The one-dimensional soft-Coulomb model of [H–He–H]⁺

Three electrons on a continuous line repel by w(r) = 1/√(r² + 2.25), in atomic units. Fixed nuclei of charges 1, 2 and 1 at x = −2.75, 1.25 and 2.75 attract each with v(x) = −1/√((x + 2.75)² + 2.25) − 2/√((x − 1.25)² + 2.25) − 1/√((x − 2.75)² + 2.25). E is the lowest doublet, and E′ the lowest quartet. Nuclear repulsion is not included.

Bounds, including those on v and orbital energies, are rounded outwards (lower ones down, upper ones up). Gaps come from the printed numbers.

Cutting the line at ±14 with Neumann conditions can only lower E, and v ≥ −0.304 outside. With one, two or three electrons out there, their repulsion dropped and the rest bounded as below, the energy is at least −3.018 − 0.304 = −3.322, −1.766 − 2 × 0.304 = −2.374 or −3 × 0.304 = −0.912. So a lower bound for |x| < 14 holds on the whole line, up to −3.322.

At the nuclei, v(−2.75) = −2/3 − 2/√18.25 − 1/√32.5 = −1.310, v(1.25) = −1/√18.25 − 4/3 − 1/√4.5 = −2.039 and v(2.75) = −1/√32.5 − 2/√4.5 − 2/3 = −1.785. Inside the cuts, orbitals 1 to 5 have energies of at least −1.766, −1.324, −1.084, −0.834, −0.637. Dropping w gives E ≥ −2 × 1.766 − 1.324 = −4.856.

A preliminary trial state gives E ≤ −3.68. Bazley's inequality w ≥ P[P(w + c)⁻¹P]⁻¹P − c holds for any projection P and shift c > 0. If P keeps the orbital products with energy under the cutoff −3.68 + 3c, all others stay at or above −3.68, and a finite matrix gives the bound. Projected singly, the pairs in the orbitals (1,1,2), even or odd under exchange, would trade means for harmonic means:
pair | number | ⟨w⟩ | 1/⟨1/(w + 0.05)⟩ − 0.05
(1,1) even | 1 | 0.531 | 0.501
(1,2) odd | 1.5 | 0.411 − 0.059 ≈ 0.352 | 0.322
(1,2) even | 0.5 | 0.411 + 0.059 ≈ 0.470 | 0.420
First order is about −4.856 + 0.531 + 1.5 × 0.352 + 0.5 × 0.470 ≈ −3.562. The cutoff −3.53 keeps 23 doublets and gives −3.698. The best trial state's main configurations in the first eight orbitals have these uncertified weights.
orbitals | energy | in that matrix's lowest state | in the best trial state
(1,1,2) | −2 × 1.766 − 1.324 = −4.856 | 0.6246 | 0.6221
(1,1,3) | −2 × 1.766 − 1.084 = −4.616 | 0.2526 | 0.2514
(1,1,4) | −2 × 1.766 − 0.834 = −4.366 | 0.0775 | 0.0779
(1,2,3) | −1.766 − 1.324 − 1.084 = −4.174 | 0.0349 | 0.0352
(1,2,2) | −1.766 − 2 × 1.324 = −4.414 | 0.0024 | 0.0022
(1,1,5) | −2 × 1.766 − 0.637 = −4.169 | 0.0023 | 0.0022
(1,2,4) | −1.766 − 1.324 − 0.834 = −3.924 | 0.0015 | 0.0020
all others | – | 0.0042 | 0.0070

Rayleigh–Ritz with walls at ±14 gives upper bounds, and gaps are relative to w's effect, 1.17.
c | cutoff | Neumann states | lower | upper | gap | time
0.05 | −3.53 | 23 | −3.698 | −3.687 | 0.94% | 0.10 s
0.2 | −3.08 | 60 | −3.6924 | −3.6890 | 0.29% | 0.14 s
0.5 | −2.18 | 231 | −3.69063 | −3.69002 | 0.052% | 0.23 s
1 | −0.68 | 1028 | −3.690262 | −3.690178 | 0.0072% | 1.5 s
So −3.690262 ≤ E ≤ −3.690178. Removing electrons in turn (the least spin is lowest, by Lieb–Mattis) leaves [H–He–H]²⁺ in [−3.01789, −3.01788], costing 0.672288 to 0.672382, then [H–He–H]³⁺ in [−1.76522, −1.76521], costing 1.25266 to 1.25268.

The same method encloses the other state.
state | bound without w (inside the cuts) | main orbitals and weight | lower | upper | minus E
lowest quartet | −4.174 | (1,2,3), 87% | −3.310331 | −3.310307 | [0.379847, 0.379955]

Moving the three nuclei gives:
spacings | nuclear repulsion | that plus E | E′ − E
3, 0.5 | 2w(0.5) + 2w(3) + w(3.5) = 2.1238 | [−1.89060, −1.89024] | [0.51973, 0.52024]
3.5, 1 | 2w(1) + 2w(3.5) + w(4.5) = 1.8454 | [−2.01047, −2.01015] | [0.45085, 0.45130]
4, 1.5 | 2w(1.5) + 2w(4) + w(5.5) = 1.5863852 | [−2.103877, −2.103792] | [0.379847, 0.379955]
4.5, 2 | 2w(2) + 2w(4.5) + w(6.5) = 1.3715 | [−2.15388, −2.15367] | [0.31053, 0.31082]
5.5, 3 | 2w(3) + 2w(5.5) + w(8.5) = 1.0630 | [−2.16392, −2.16358] | [0.19613, 0.19661]
The total falls at each step outwards.